Symmetry sectors of the spin-1/2 XXZ model on a tetrahedron

The bonds ⟨ij⟩ are 1–2, 1–3, 1–4, 2–3, 2–4, 3–4. H = Σ J [SᵢˣSⱼˣ + SᵢʸSⱼʸ + Δ SᵢᶻSⱼᶻ], in the sector whose total Sᶻ is N below its maximum. Enclose the lowest eigenvalue E₀, and find its symmetry, for
  (a) N = 2; J = 4; Δ = 0
  (b) N = 2; J = 4; Δ = 1
  (c) N = 2; J = 4; Δ = −1/2
  (d) N = 2; J = 4; Δ = 1/2

(a) Split the 6 states by their signs under the site swap (1 2)(3 4), the site swap (1 3)(2 4) and ↑ ↔ ↓. In a sector, the amplitudes of a few configurations fix the rest, and each row below gives Hψ at one of them. Sectors (+ + −), (+ − +), (− + +) and (− − +) are empty.

Sector (+ + +), on ↓↓↑↑, ↓↑↓↑, ↓↑↑↓: [[0, 4, 4], [4, 0, 4], [4, 4, 0]]. Its characteristic polynomial is x³ − 48x − 128 = (x − 8)(x + 4)². The lowest root is −4.

Sector (+ − −), on ↓↓↑↑: one level, 0.

Sector (− + −), on ↓↑↓↑: one level, 0.

Sector (− − −), on ↓↑↑↓: one level, 0.

So E₀ = −4, in sector (+ + +). Every level of the other sectors is at least 4.00 higher.

(b) Split the 6 states by their signs under the site swap (1 2)(3 4), the site swap (1 3)(2 4) and ↑ ↔ ↓. Sectors (+ + −), (+ − +), (− + +) and (− − +) are empty.

Sector (+ + +), on ↓↓↑↑, ↓↑↓↑, ↓↑↑↓: [[−2, 4, 4], [4, −2, 4], [4, 4, −2]]. Its polynomial is x³ + 6x² − 36x − 216 = (x − 6)(x + 6)². The lowest root is −6.

Sector (+ − −), on ↓↓↑↑: one level, −2.

Sector (− + −), on ↓↑↓↑: one level, −2.

Sector (− − −), on ↓↑↑↓: one level, −2.

So E₀ = −6, in sector (+ + +). Every level of the other sectors is at least 4.00 higher.

(c) Split the 6 states by their signs under the site swap (1 2)(3 4), the site swap (1 3)(2 4) and ↑ ↔ ↓. Sectors (+ + −), (+ − +), (− + +) and (− − +) are empty.

Sector (+ + +), on ↓↓↑↑, ↓↑↓↑, ↓↑↑↓: [[1, 4, 4], [4, 1, 4], [4, 4, 1]]. Its polynomial is x³ − 3x² − 45x − 81 = (x − 9)(x + 3)². The lowest root is −3.

Sector (+ − −), on ↓↓↑↑: one level, 1.

Sector (− + −), on ↓↑↓↑: one level, 1.

Sector (− − −), on ↓↑↑↓: one level, 1.

So E₀ = −3, in sector (+ + +). Every level of the other sectors is at least 4.00 higher.

(d) Split the 6 states by their signs under the site swap (1 2)(3 4), the site swap (1 3)(2 4) and ↑ ↔ ↓. Sectors (+ + −), (+ − +), (− + +) and (− − +) are empty.

Sector (+ + +), on ↓↓↑↑, ↓↑↓↑, ↓↑↑↓: [[−1, 4, 4], [4, −1, 4], [4, 4, −1]]. Its polynomial is x³ + 3x² − 45x − 175 = (x − 7)(x + 5)². The lowest root is −5.

Sector (+ − −), on ↓↓↑↑: one level, −1.

Sector (− + −), on ↓↑↓↑: one level, −1.

Sector (− − −), on ↓↑↑↓: one level, −1.

So E₀ = −5, in sector (+ + +). Every level of the other sectors is at least 4.00 higher.